An off-centre donor in a parabolic well

The confinement has ω_z = 1. In effective atomic units and without spin, H = ½p² + ½(z − 0.5)² − 1/r. Enclose E, the lowest level with L_z = m = 0, in the 3D continuum.

Bounds, including intermediate ones, are rounded outwards (lower ones down, upper ones up), and each ε up to which W ≥ 0 is proved is rounded down. Gaps and percentages come from the printed numbers.

Expanded, H = H₀ − 1/r with H₀ = ½p² + ½z² − ½z + 0.125. Its spectrum in the sector starts at E₀ = 0.5·1 = 0.5.

Dropping the harmonic terms leaves the Coulomb level n = 1, so E ≥ −1/2. Giving 0.43p² to the attraction puts its level n = 1 at −0.5/0.86. Then H₀ − 0.43p² starts at 0.5·√0.14 ≥ 0.1870. Together, E ≥ −0.3944. From above, the trial function e^(−λr) with nℓ = 1s has ⟨H⟩ = 0.5λ² − λ + 0.125 + 0.5/λ², and λ = 1.4 gives E ≤ −0.0398.

To prove E ≥ ε, show that H − ε has no negative eigenvalue. For a share t of the kinetic energy, write H − ε = [t(p² + λ²)/2 − 1/r] + W. The bracket is diagonal in the Sturmians, which are Coulomb functions with the common exponent λ and ⟨1/r⟩ = 1. Its entries are tλn − 1, with n = radial nodes + ℓ + 1, so only the first few are negative. If W ≥ 0, then W ≥ WP(PWP)⁻¹PW for any projector P (Aronszajn), and with P on a few Sturmians that leaves a finite matrix. For one function φ, with w = ⟨s, Wφ⟩ on each Sturmian s, the determinant changes sign, so that one negative eigenvalue is lifted, if ⟨φ, Wφ⟩ + Σw²/(tλn − 1) < 0. Sturmians left out of a table have w = 0.

Take t = 0.41, λ = 1.8 and ε = −0.281. Then H₀ − 0.205p² starts at 0.5·√0.59 ≥ 0.38405. That is at least ε + tλ²/2 = 0.3832, so W ≥ 0. For the single Sturmian φ with nℓ = 1s,
  Wφ = [1.062/r − 1.214 + ½z² − ½z]φ.
The table has each operator's element between s and φ at λ = 1. By scaling, w is their sum with the weights −1.214/1.8 ≈ −0.67444, 0.5/1.8³ ≈ 0.085734 and −0.5/1.8² ≈ −0.15432, plus 1.062 for s = φ.
s (nℓ) | overlap | z² | z | w | tλn − 1 | w²/(tλn − 1)
1s | 1 | 1 | 0 | 0.4733 | −0.262 | −0.8550
2s | −√2/2 | −3√2/2 | 0 | 0.2950 | 0.476 | 0.1828
2p | 0 | 0 | √2 | −0.2182 | 0.476 | 0.1000
3s | 0 | √3 | 0 | 0.1485 | 1.214 | 0.01816
3p | 0 | 0 | −√2/2 | 0.1091 | 1.214 | 0.009805
3d | 0 | √6 | 0 | 0.2100 | 1.214 | 0.03633
4s | 0 | −1/2 | 0 | −0.04287 | 1.952 | 9.4e-4
4d | 0 | −1 | 0 | −0.08573 | 1.952 | 0.0038
The last column and ⟨φ, Wφ⟩ = 0.4733 add up to −0.030 < 0. That lifts the bracket's only negative entry, so E ≥ −0.281.

A mixture φ = Σ c·s does better, at t = 0.37, λ = 1.8 and ε = −0.22. Then H₀ − 0.185p² starts at 0.5·√0.63 ≥ 0.39686. That covers ε + tλ²/2 = 0.3794. With ⟨X⟩ for ⟨s, Xφ⟩ at λ = 1.8,
  w = ⟨s, Wφ⟩ = 1.134·n·c − 1.275⟨1⟩ + 0.5⟨z²⟩ − 0.5⟨z⟩.
s (nℓ) | c | ⟨1⟩ | ⟨z²⟩ | ⟨z⟩ | w | tλn − 1 | w²/(tλn − 1)
1s | 15 | 9.5118 | 3.2432 | 0.87297 | 6.0676 | −0.334 | −110.23
2s | −3 | −9.2259 | −7.5719 | −1.8519 | 2.0990 | 0.332 | 13.270
2p | 2 | 2.22222 | 3.08642 | 8.25590 | −0.88207 | 0.332 | 2.3435
3s | 0 | 2.04124 | 7.07005 | 1.51203 | 0.17643 | 0.998 | 0.0312
3p | 0 | −1.1111 | −4.6296 | −5.3736 | 1.7887 | 0.998 | 3.2059
3d | −1 | −1.6667 | 6.9827 | 2.1383 | 1.1452 | 0.998 | 1.3141
4s | 0 | 0 | −2.4596 | −0.43649 | −1.0116 | 1.664 | 0.615
4p | 0 | 0 | 2.9280 | 0.44972 | 1.2391 | 1.664 | 0.92270
4d | 0 | 0.68041 | −2.3168 | −0.87297 | −1.5894 | 1.664 | 1.5181
4f | 0 | 0 | 2.6027 | −2.0286 | 2.3157 | 1.664 | 3.2226
5s | 0 | 0 | −0.125825 | 0 | −0.062913 | 2.33 | 0.00170
5p | 0 | 0 | −0.69014 | 0.23907 | −0.46461 | 2.33 | 0.0926
5d | 0 | 0 | −1.10856 | 0 | −0.55428 | 2.33 | 0.132
5f | 0 | 0 | −0.92019 | 0.71722 | −0.81871 | 2.33 | 0.288
5g | 0 | 0 | −3.0120 | 0 | −1.5060 | 2.33 | 0.97341
6s | 0 | 0 | 0.171468 | 0 | 0.085734 | 2.996 | 0.00245
6d | 0 | 0 | 0.50409 | 0 | 0.25205 | 2.996 | 0.0212
6g | 0 | 0 | 0.95249 | 0 | 0.47625 | 2.996 | 0.0757
Here Σ cw = 81.81 and the last column sums to −82.20. Their total is negative, so E ≥ −0.22.

Now P takes all Sturmians with n ≤ N. The upper bound is Rayleigh–Ritz's in the same shells, with its own λ, and both are checked in interval arithmetic.
N | functions | λ | t | lower | upper | gap/binding | seconds, given λ
1 | 1 | 1.7 | 0.44 | −0.267 | −0.03 | 0.34 | 0.01
2 | 3 | 1.3 | 0.62 | −0.225 | −0.136 | 0.13 | 0.01
3 | 6 | 1.7 | 0.41 | −0.209 | −0.170 | 0.056 | 0.02
5 | 15 | 1.7 | 0.4 | −0.1938 | −0.1879 | 0.0085 | 0.01
7 | 28 | 2 | 0.3 | −0.19128 | −0.19026 | 0.0015 | 0.02
10 | 55 | 2.5 | 0.2 | −0.190677 | −0.190628 | 7.1e-5 | 0.02
14 | 105 | 2.5 | 0.2 | −0.1906456 | −0.19064301 | 3.8e-6 | 0.03
20 | 210 | 3 | 0.14 | −0.190643483 | −0.190643453 | 4.3e-8 | 0.09
The binding energy obeys 0.690643453 ≤ E₀ − E ≤ 0.690643483, and relative gaps use its lower end. The earlier lower bounds fall short of the best upper one by 45% (free atom), 30% (shared kinetic energy), 13% (one-function projection) and 4.3% (mixture).

Perturbation theory from −1/2 adds 0.625 at first order, and −43/48 (ℓ = 0), −0.5625 (ℓ = 1) and −5/6 (ℓ = 2) at second order. Its total, −2.17, is below the best lower bound by 287% of the binding energy.

Keeping only the lowest angular momenta, at N = 10 and the same λ, with t searched afresh:
max ℓ | its weight in ψ at N = 20 (uncertified) | lower | upper
0 | 0.9257 | −0.30 | −0.07
1 | 0.0466 | −0.225 | −0.151
2 | 0.0219 | −0.204 | −0.177
3 | 0.0042 | −0.1938 | −0.1870
4 | 0.0011 | −0.1928 | −0.1887

At N = 10 and λ = 2.5, a small t leaves more Sturmians with tλn < 1, and a large t makes W ≥ 0 fail sooner:
t | 1/(tλ) | W ≥ 0 is proved up to ε = | lower
0.02 | 20.0 | 0.4324 | none found
0.05 | 8.00 | 0.3310 | −0.19143
0.1 | 4.00 | 0.1618 | −0.19079
0.2 | 2.00 | −0.1778 | −0.190677
0.4 | 1.00 | −0.8628 | −0.863

The best Ritz function's moments (uncertified), with the first trial's in brackets, are ⟨1/r⟩ ≈ 1.15 (1.40), ⟨x² + y²⟩ ≈ 1.61 (1.02), ⟨z²⟩ ≈ 0.474 (0.510) and ⟨z⟩ ≈ 0.287 (0).

Other levels, bounded the same way:
sector | level | lower | upper | level − E ≥ | ≤
m = 1 | 1 | 0.31178 | 0.31187 | 0.50242 | 0.50252

Varying the offset, which leaves E₀ the same:
offset | binding at least | at most
0.05 | 0.74533 | 0.74534
0.3 | 0.72556 | 0.72557
0.5 | 0.69064 | 0.69065
0.65 | 0.65483 | 0.65485